Three proposed lower bounds for masses 3/2, 1 and 4 and charges −1, −1 and 12

In the 3D continuum (ħ = 1), three particles with masses 3/2, 1 and 4 and charges −1, −1 and 12 have
H = p₁²/3 + p₂²/2 + p₃²/8 + 1/r₁₂ − 12/r₁₃ − 12/r₂₃.
E is the bottom of the spectrum at zero total momentum.
Test these claims.
(a) With reduced masses 12/11 and 0.8, the cross term p₁·p₂ vanishes for s orbitals and the repulsion is positive, so E ≥ −864/11 − 57.6.
(b) p₃² = (p₁ + p₂)² ≤ 2p₁² + 2p₂² decouples the particles, with masses 6/7 and 2/3. Dropping the repulsion, E ≥ −(6/7)·12²/2 − (2/3)·12²/2.
(c) With reduced masses the bare state is exp(−144r₁₃/11 − 9.6r₂₃), where ⟨r₁₂⟩ ≤ 0.1994. Bazley's projection gives E ≥ −7488/55 + min(1/0.1994, 43.2).

Final and intermediate bounds are rounded outwards (lower ones down, upper ones up) unless marked otherwise, with their coefficients rounded in the safe direction and the masses around a fixed centre up. The gap comes from the printed bounds.

1. A trial state. Any state's mean energy bounds E from above. Put r₁₂ = x + y, r₁₃ = x + z, r₂₃ = y + z, with volume r₁₂r₁₃r₂₃ dx dy dz. For the weight exp(−αx − βy − γz), let Π = αβγ. In units of 1/Π³, the overlap (the integral of 1) is 2(α + β + γ)(αβ + αγ + βγ) − 4Π, and the integral of 1/r₁₂ is 2α²β² + (α + β + γ)Π. By parts, ψ = e^(−F) has ⟨p²⟩ = ⟨∇²F⟩/2. Take ψ = exp(−r₁₂/2 − 5r₁₃ − 7r₂₃/2).
ψ² has (α, β, γ) = (11, 8, 17), Π = 1496 and overlap 2·36·411 − 4·1496 = 23608. 1/r₁₂ gives 2·88² + 53856 = 69344, 1/r₁₃ gives 2·187² + 53856 = 123794 and 1/r₂₃ gives 2·136² + 53856 = 90848.
Then p₁² gives (1/2)·69344 + 5·123794 = 653642, p₂² gives (1/2)·69344 + (7/2)·90848 = 352640 and p₃² gives 5·123794 + (7/2)·90848 = 936938. The kinetic energy is (1/3)·653642 + (1/2)·352640 + (1/8)·936938 = 6135815/12 and the net attraction is −69344 + 12·123794 + 12·90848 = 2506360.
Multiplying the exponents by λ gives ⟨H⟩ ≤ 21.6587λ² − 106.165λ. At λ ≈ 2.451, E ≤ −106.165²/(4·21.6587) ≤ −130.09.

2. A bound that holds. Since p₃² = (p₁ + p₂)² = p₁²/5 − p₂²/4 + (5/4)(0.8p₁ + p₂)², the kinetic energy is at least that of masses 1.40 and 1.07 around a fixed centre. Without 1/r₁₂ the ground state is exp(−16.8r₁₃ − 12.84r₂₃), at −100.8 − 77.04 = −177.84, and the next level is 57.78 higher. The bare ground state has ⟨r₁₂⟩ = 3/33.6 + 3/25.68 − (3·16.8² + 7·16.8·12.84 + 3·12.84²)/(2·29.64³) ≤ 0.1514, so by Cauchy–Schwarz 1/r₁₂ is at least 1/0.1514 times its projector. That lifts this one state and leaves the next level where it is.
E ≥ −177.84 + min(1/0.1514, 57.78) ≥ −171.24.

3. The claims.
(a) comes to about −136.15, which the bounds here don't decide. The argument fails. The term (1/4)p₁·p₂ takes both signs, and a correlated state can make it negative.
(b) comes to −109.72 (rounded down), and is false: the trial state lies at least 20.37 below it. That raises the kinetic energy, where a lower bound has to lower it.
(c) comes to about −131.13, which the bounds here don't decide. The argument fails. That state isn't an eigenfunction without repulsion. The term (1/4)p₁·p₂ takes both signs, and a correlated state can make it negative.

Result: −171.24 ≤ E ≤ −130.09. The gap is 31.6% of the trial state's total binding, 130.09.